Weighted clusters for the spin-1/2 Heisenberg model on a partly triangle-decorated square-kagome lattice, J = (0.5, 0.5, 1)

Spins 1/2 sit on the infinite square-kagome lattice with an extra site joined to both ends of each bond of one kind. Its 2D cell has ten sites (A1 to A4, B1, B2, C1 to C4), and B2(−1,0) is B2 shifted by (−1,0) cells. Each cell's 20 bonds form three symmetry classes:
class 1, J₁ = 0.5: A1–B1, A1–B2(−1,0), A2–B1(0,1), A2–B2(−1,0), A3–B1, A3–B2, A4–B1(0,1), A4–B2 (original bonds, making a connected net)
class 2, J₂ = 0.5: A1–A2, A1–A3, A2–A4, A3–A4 (original bonds, making squares)
class 3, J₃ = 1: A1–C1, A1–C2, A2–C1, A2–C4, A3–C2, A3–C3, A4–C3, A4–C4 (making octagons)
H = Σ J Sᵢ·Sⱼ counts each bond once, with ħ = 1. Bound the ground-state energy per site, e.

Bounds are rounded outwards (lower ones down, upper ones up). Gaps and percentages come from the printed numbers.

Let c₁, c₂, c₃ be the means of ⟨S·S⟩ over each class. Then e = 0.4 c₁ + 0.2 c₂ + 0.8 c₃. Adding angular momenta shows 2c₁ + 2c₃ ≥ −3/2 on a four-arm star (A1, B1, C1, C2, B2(−1,0)) and c₂ + 2c₃ ≥ −3/4 on a triangle (A1, A2, C1). Multiplying by 0.2 and 0.2 and summing gives e ≥ −0.4500.

Any state bounds e from above. These repeat a unit along the given cell vectors, perhaps with commuting or disjoint gates on top, so that interval arithmetic can evaluate them on the infinite lattice.
optimized unit | repeated by | e ≤
ten unentangled spins | (1,0) (0,1) | −0.25 + 10⁻⁶
ten spins with 20 commuting gates exp(−iθSᶻSᶻ), one a bond, in local axes | (1,0) (0,1) | −0.3808
one 10-site cluster | (1,0) (0,1) | −0.3891
two 10-site clusters joined by three 4-site and one 3-site gate | (1,0) (0,2) | −0.3998

For Anderson's cluster bound, spread one cell's total couplings, 4 for c₁, 2 for c₂ and 8 for c₃, over the matching terms in a cluster, to make an operator W. Averaged over its symmetry copies, ⟨W⟩ = 10e in the ground state, so e ≥ λ/10 for its lowest eigenvalue λ. The weights can be tuned, and other terms added with weights that cancel over equivalent places, since neither changes that average. These are six of 47 clusters tried with tuned weights, each the best trade-off of bound and simplicity in its size range, except V, picked as a weaker contrast:
I, C1 with its two neighbours and three further sites: C1, A1, A2, B2(−1,0), C2, C4
II, A1 with its six neighbours and one further site: A1, A2, A3, A4, B1, B2(−1,0), C1, C2
III, C1 with its two neighbours and eight further sites: C1, A1, A2, B2(−1,0), A3, A4, C3, C2, C4, B1, B1(0,1)
IV, a class-2 square with its eight neighbours: A1, A2, A4, A3, C1, C2, C3, C4, B1, B2, B1(0,1), B2(−1,0)
V, B1 with its four neighbours and eight further sites: B1, A1, A3, A2(0,−1), A4(0,−1), A2, A4, A1(0,−1), A3(0,−1), C1, C3, C1(0,−1), C3(0,−1)
VI, C1 with its two neighbours and 13 further sites: C1, A1, A2, B2(−1,0), A3, A4, C3, B2, C2, C4, B1, B1(0,1), A1(0,1), A2(0,−1), A3(0,1), A4(0,−1)

The table has certified lower bounds on e, with the number of free weights in brackets. The gap is from a row's best bound to the best trial state's energy, relative to that energy's magnitude, 0.3998.
cluster | sites | bonds by class | equal weights | tuned weights | added pair terms | added four-site terms | gap | seconds
I | 6 | 2+1+4 | −0.4578 | −0.4522 (1) | none free | none free | 13% | <0.1
II | 8 | 4+4+4 | −0.5089 | −0.4182 (3) | −0.4181 (6) | −0.4174 (26) | 4.4% | 0.2
III | 11 | 6+4+8 | −0.4236 | −0.4135 (7) | −0.4118 (18) | not run | 3.0% | 0.5
IV | 12 | 8+4+8 | −0.4115 | none free | none free | none free | 2.9% | 0.1
V | 13 | 4+8+8 | −0.4906 | −0.4640 (3) | −0.4637 (4) | not run | 16% | 0.7
VI | 16 | 12+6+8 | −0.4341 | −0.4114 (5) | −0.4114 (12) | not run | 2.9% | 24
On VI, tuned weights close 66% of the gap from −0.4341 and added pair terms none. The 12 sites of IV beat the 13 of V by 0.0522.

Number the sites of IV from 1 to 12. Equal weights put 0.5 for c₁ on 1–9, 1–12, 2–11, 2–12, 3–10, 3–11, 4–9, 4–10; 0.5 for c₂ on 1–2, 1–4, 2–3, 3–4; 1 for c₃ on 1–5, 1–6, 2–5, 2–8, 3–7, 3–8, 4–6, 4–7. For total Sᶻ = 0, 1, 2, 3, 4, W's lowest levels are −4.1142, −4.1142, −4.1142, −2.8961, −1.3506, and no other sector goes below the least of them. Interval Cholesky factorization proves W ≥ −4.1142, so e ≥ −0.4115.

The best lower bound is the table's entry for VI with tuned weights, whose certificate isn't printed. So −0.4114 ≤ e ≤ −0.3998, which is 0.1498 to 0.1614 below the unentangled state's −0.25. Diagonalizing 20 sites with periods (1,1) (1,−1) gives an uncertified −0.4058.
uncertified mean | optimum of cluster VI | best trial state | difference × coefficient in e
c₁ | −0.3047 | −0.2562 | 0.0194
c₂ | 0.1607 | 0.1686 | 0.0016
c₃ | −0.4020 | −0.4139 | −0.0095
The last column adds up to 0.0115, which differs from cluster VI's gap of 0.0116 owing to rounding.

Reusing cluster IV, without added terms, at other values of J₂ gives these bounds, beside its uncertified means:
J₂ | e ≥ | c₁ | c₂ | c₃
−0.1 | −0.4544 | −0.30 | 0.19 | −0.41
0.1 | −0.4392 | −0.31 | 0.18 | −0.41
0.3 | −0.4249 | −0.31 | 0.17 | −0.40
0.7 | −0.3994 | −0.31 | 0.14 | −0.40
0.9 | −0.3891 | −0.30 | 0.12 | −0.39
1.3 | −0.3776 | −0.28 | 0.01 | −0.34
Used as a trial state at another J₂, the original ground state has energy e + (0.4 c₂)(J₂ − 0.5), which can't be below that row's bound. Since e ≤ −0.3998, J₂ = 1.3 gives c₂ ≥ (−0.3776 + 0.3998)/0.32 ≥ 0.069 and J₂ = −0.1 gives c₂ ≤ (−0.4544 + 0.3998)/(−0.24) ≤ 0.228.